A bulk donor with uniaxial chiral spin–orbit coupling, in a Zeeman field

In effective atomic units, H = ½p² + 0.6(σ_xp_x + σ_yp_y) + σ_zp_z − ½σ_z − 1/r, with Pauli matrices σ. Enclose E, the lowest level with J_z = L_z + σ_z/2 = −1/2, in the 3D continuum.

Bounds are rounded outwards (lower ones down, upper ones up). Gaps and percentages come from the printed numbers.

Without the attraction, H₀ has the lowest band ½p² − √((0.6p_x)² + (0.6p_y)² + (p_z − 0.5)²). At its minimum the spin lies along the field, and the energy is E₀ = −1²/2 − 0.5 = −1.

Absorbing the coupling into a matrix gauge field costs at most (0.36 + 0.36 + 1)/2, so the diamagnetic inequality gives E ≥ −0.5 − 0.86 − 0.5 = −1.86. Giving 0.245p² to the attraction puts its lowest level in this sector, n = 1, at −0.5/0.49. Then the band of H₀ − 0.245p² starts at −1²/1.02 − 0.5 = −151/102. Together, E ≥ −2.5009. From above, the trial function e^(−λr) with nℓ, m, spin = 1s, 0, ↓ has ⟨H⟩ = 0.5λ² − λ + 0.5, and λ = 1 gives E ≤ 0.

To prove E ≥ ε, show that H − ε has no negative eigenvalue. For a share t of the kinetic energy, write H − ε = [t(p² + λ²)/2 − 1/r] + W. The bracket is diagonal in the Sturmians, which are Coulomb functions with the common exponent λ and ⟨1/r⟩ = 1, here times i^ℓ. Its entries are tλn − 1, with n = radial nodes + ℓ + 1, so only the first few are negative. If W ≥ 0, then W ≥ WP(PWP)⁻¹PW for any projector P (Aronszajn), and with P on a few Sturmians that leaves a finite matrix. For one function φ, with w = ⟨s, Wφ⟩ on each Sturmian s, the determinant changes sign, so that one negative eigenvalue is lifted, if ⟨φ, Wφ⟩ + Σw²/(tλn − 1) < 0. Sturmians left out of a table have w = 0.

Take t = 0.34, λ = 1.8 and ε = −1.81. Then the band of H₀ − 0.17p² starts at −1²/1.32 − 0.5 = −83/66. That is at least ε + tλ²/2 = −1.2592, so W ≥ 0. For the single Sturmian φ with nℓ, m, spin = 1s, 0, ↓,
  Wφ = [1.188/r + 0.19 + 0.6(σ_xp_x + σ_yp_y) + σ_zp_z − ½σ_z]φ.
The table has each operator's element between s and φ at λ = 1. By scaling, w is their sum with the weights 0.19/1.8 ≈ 0.10556, 0.6, 1 and −0.5/1.8 ≈ −0.27778, plus 1.188 for s = φ.
s (nℓ, m, spin) | overlap | σ_xp_x + σ_yp_y | σ_zp_z | σ_z | w | tλn − 1 | w²/(tλn − 1)
1s, 0, ↓ | 1 | 0 | 0 | −1 | 1.571 | −0.388 | −6.361
2s, 0, ↓ | −√2/2 | 0 | 0 | √2/2 | −0.2711 | 0.224 | 0.3281
2p, 0, ↓ | 0 | 0 | −√2/2 | 0 | −0.7071 | 0.224 | 2.232
2p, −1, ↑ | 0 | 1 | 0 | 0 | 0.6000 | 0.224 | 1.607
The last column and ⟨φ, Wφ⟩ = 1.571 add up to −0.62 < 0. That lifts the bracket's only negative entry, so E ≥ −1.81.

Now P takes all Sturmians with n ≤ N. The upper bound is Rayleigh–Ritz's in the same shells, with its own λ, and both are checked in interval arithmetic.
N | functions | λ | t | lower | upper | gap/binding | seconds, given λ
1 | 1 | 1.7 | 0.36 | −1.81 | 0.0 | 11 | 0.009
2 | 4 | 1.5 | 0.26 | −1.47 | −0.84 | 3.8 | 0.009
3 | 9 | 1.2 | 0.25 | −1.35 | −1.00 | 2.1 | 0.01
5 | 25 | 1.2 | 0.174 | −1.234 | −1.126 | 0.65 | 0.01
7 | 49 | 1.2 | 0.142 | −1.187 | −1.1563 | 0.19 | 0.02
10 | 100 | 1.2 | 0.129 | −1.1672 | −1.16464 | 0.015 | 0.03
14 | 196 | 1.2 | 0.127 | −1.165561 | −1.165501 | 3.6e-4 | 0.09
20 | 400 | 1.2 | 0.127 | −1.16552728 | −1.16552711 | 1.0e-6 | 0.4
The binding energy obeys 0.16552711 ≤ E₀ − E ≤ 0.16552728, and relative gaps use its lower end. The earlier lower bounds fall short of the best upper one by 420% (diamagnetic inequality), 807% (shared kinetic energy) and 389% (one-function projection).

Perturbation theory from −1/2 adds 0.5 at first order, and −0.86 (ℓ = 1) at second order. Its total, −0.860, is above the best upper bound by 185% of the binding energy.

Keeping only the lowest angular momenta, at N = 14 and the same λ, with t searched afresh:
max ℓ | its weight in ψ at N = 20 (uncertified) | lower | upper
0 | 0.0283 | −1.82 | 0.0
1 | 0.1895 | −1.47 | −0.87
2 | 0.2621 | −1.35 | −1.01
3 | 0.2241 | −1.28 | −1.095
4 | 0.1449 | −1.235 | −1.132

The best Ritz function's moments (uncertified), with the first trial's in brackets, are ⟨1/r⟩ ≈ 0.370 (1.00), ⟨r⟩ ≈ 3.65 (1.50), ⟨σ_xp_x + σ_yp_y⟩ ≈ −0.193 (0), ⟨σ_zp_z⟩ ≈ −0.911 (0) and ⟨σ_z⟩ ≈ 0.935 (−1.00).

Varying a factor on the coupling:
factor | E₀ | binding at least | at most
0.3 | −0.545 | 0.13326 | 0.13327
0.7 | −0.745 | 0.15447 | 0.15448
1 | −1 | 0.16552 | 0.16553
1.4 | −1.48 | 0.17216 | 0.17220

The sector's lowest level of H + gσ_z is concave in g, and its slope is the mean ⟨σ_z⟩. So the chords between lower bounds at ±g and E ≤ −1.16552711 enclose that mean.
g | lower at g | lower at −g | mean ≥ | ≤
0.1 | −1.07446344 | −1.26021863 | 0.910 | 0.947
0.01 | −1.15619782 | −1.17488902 | 0.9329 | 0.9362
0.002 | −1.16365870 | −1.16739716 | 0.93420 | 0.93503